The best order of 7 unequal screened charges in a linear harmonic trap

7 classical particles move on the x axis: 2 of kind A (charge q = 1, trap energy 0.5x²), 2 of kind B (charge q = 1, trap energy 1.5x²), 2 of kind C (charge q = 2, trap energy 0.5x²) and 1 of kind D (charge q = 4, trap energy 0.5x²). A pair at distance r adds qq′ exp(−r)/r. Find the order in the ground state, and enclose its energy E₀.

Bounds, including the cost of other orders, are rounded outwards (lower ones down, upper ones up), and the closest rival's energy down and its slack up. Percentages come from the printed bounds.

Clusters first. Write each trap energy as kx²/2. The k total 11, so Lagrange's identity bounds the trap energy below by Σ_pairs kk′r²/22, and each pair can be minimized alone.
pair | number | energy | best r | minimum
AA | 1 | (1/22)r² + exp(−r)/r | 1.742 | 0.2385
AB | 4 | (3/22)r² + exp(−r)/r | 1.316 | 0.4400
AC | 4 | (1/22)r² + 2 exp(−r)/r | 2.051 | 0.3166
AD | 2 | (1/22)r² + 4 exp(−r)/r | 2.391 | 0.4130
BB | 1 | (9/22)r² + exp(−r)/r | 0.97 | 0.7757
BC | 4 | (3/22)r² + 2 exp(−r)/r | 1.575 | 0.6011
BD | 2 | (3/22)r² + 4 exp(−r)/r | 1.866 | 0.8065
CC | 1 | (1/22)r² + 4 exp(−r)/r | 2.391 | 0.4130
CD | 2 | (1/22)r² + 8 exp(−r)/r | 2.758 | 0.5297
So E₀ ≥ 10.35. The sum of a triple's three such pair energies has the minimum (certified as below) ABA 1.194 (×2), AAC 1.074 (×2), AAD 1.278 (×1), ABB 1.853 (×2), ABC 1.430 (×8), ABD 1.728 (×4), CAC 1.252 (×2), CAD 1.470 (×4), BBC 2.186 (×2), BBD 2.610 (×1), CBC 1.679 (×2), CBD 1.992 (×4), CCD 1.897 (×1). Each pair lies in 5 triples, and dividing the total by 5 gives E₀ ≥ 11.29. The 35 clusters of 4, divided by 10, give 12.74. The 21 clusters of 5, divided by 10, give 14.06.

In a fixed order each pair energy is convex in x′ − x, so it lies above its tangent at trial positions, a constant force qq′ e⁻ʳ(1 + r)/r². The particles then decouple. With G the net force on one from the others, minimizing kx²/2 − Gx gives E ≥ E_trial − Σ (kx − G)²/(2k) for that whole order. Take CCBBAAD at −2.41, −1.26, −0.42, 0.12, 0.7, 1.32, 2.56. For each later particle, a row gives the distance, the pair energy and the force on that particle.
C₁ | 1.15, 1.101, 2.059 | 1.99, 0.137, 0.206 | 2.53, 0.063, 0.088 | 3.11, 0.029, 0.038 | 3.73, 0.013, 0.016 | 4.97, 0.011, 0.013
C₂ | 0.84, 1.028, 2.252 | 1.38, 0.365, 0.629 | 1.96, 0.144, 0.217 | 2.58, 0.059, 0.082 | 3.82, 0.046, 0.058
B₃ | 0.54, 1.079, 3.078 | 1.12, 0.291, 0.551 | 1.74, 0.101, 0.159 | 2.98, 0.068, 0.091
B₄ | 0.58, 0.965, 2.63 | 1.2, 0.251, 0.46 | 2.44, 0.143, 0.201
A₅ | 0.62, 0.868, 2.267 | 1.86, 0.335, 0.515
A₆ | 1.24, 0.933, 1.686
particle | G | kx | slack
C₁ | −2.42 | −2.41 | 5.0×10⁻⁵
C₂ | −1.179 | −1.26 | 0.0033
B₃ | −1.421 | −1.26 | 0.0043
B₄ | 0.504 | 0.36 | 0.0035
A₅ | 0.654 | 0.7 | 0.0011
A₆ | 1.298 | 1.32 | 0.00024
D₇ | 2.564 | 2.56 | 8.0×10⁻⁶
The rows' pair energies sum to 1.354 + 1.642 + 1.539 + 1.359 + 1.203 + 0.933, and the trap adds 8.377. The minimum for CCBBAAD is therefore in [16.394, 16.408].

trial for CCBBAAD | lower | upper | gap/E₀
equal spacing 0.8 from −2.3, matched to the equilibrium | −17 | 19 | 219%
equilibrium rounded to 0.1 | 15.56 | 16.46 | 5.5%
equilibrium rounded to 0.01 | 16.394 | 16.408 | 0.085%
equilibrium rounded to 0.001 | 16.40615 | 16.40627 | 0.00073%
Measured from the final upper bound, the cluster bounds leave 37%, 31%, 22% and 14%.

The closest rival, CCABBAD, taken at −2.57, −1.44, −0.65, −0.08, 0.47, 1.12, 2.39, has the unbalanced forces 0.016, −0.04, −0.033, 0.112, −0.128, 0.05, 0.002, so it can't go below its energy less its slack, 16.4537 − 0.0076 = 16.4461. Certifying all 318 orders (up to reflection) at their equilibria, in interval arithmetic, took 0.6 s. The table has the lowest 14 and the highest two.
rank | order | spacings | E, at least
1 | CCBBAAD | 1.15, 0.83, 0.55, 0.58, 0.62, 1.24 | 16.40625
2 | CCABBAD | 1.13, 0.79, 0.57, 0.54, 0.66, 1.27 | 16.4532
3 | CAABBCD | 0.96, 0.62, 0.58, 0.55, 0.82, 1.45 | 16.4704
4 | CABBACD | 0.99, 0.66, 0.54, 0.57, 0.78, 1.42 | 16.632
5 | CCBABAD | 1.14, 0.82, 0.53, 0.53, 0.65, 1.26 | 16.786
6 | CACBBAD | 0.95, 0.76, 0.73, 0.55, 0.66, 1.27 | 16.853
7 | CABABCD | 0.98, 0.65, 0.53, 0.53, 0.81, 1.44 | 16.906
8 | CABBCAD | 0.99, 0.66, 0.55, 0.72, 0.77, 1.24 | 16.977
9 | CCABABD | 1.12, 0.78, 0.57, 0.53, 0.53, 1.34 | 17.289
10 | ACABBCD | 0.87, 0.80, 0.58, 0.54, 0.82, 1.45 | 17.313
11 | CCAABBD | 1.11, 0.77, 0.55, 0.53, 0.56, 1.35 | 17.343
12 | ACBBACD | 0.89, 0.84, 0.54, 0.57, 0.78, 1.42 | 17.42
13 | CBABACD | 1.05, 0.53, 0.53, 0.56, 0.78, 1.42 | 17.52
14 | CBBAACD | 1.07, 0.55, 0.52, 0.55, 0.77, 1.41 | 17.63
317 | BACCDAB | 0.46, 0.60, 0.76, 0.97, 0.78, 0.46 | 31.52
318 | BACDCAB | 0.46, 0.60, 0.96, 0.96, 0.60, 0.46 | 31.82
The first equilibrium's energy is at most 16.40626. So 16.40625 ≤ E₀ ≤ 16.40626, and the ground state is CCBBAAD. Any inequivalent order costs at least 0.046 more, about 0.28% of E₀.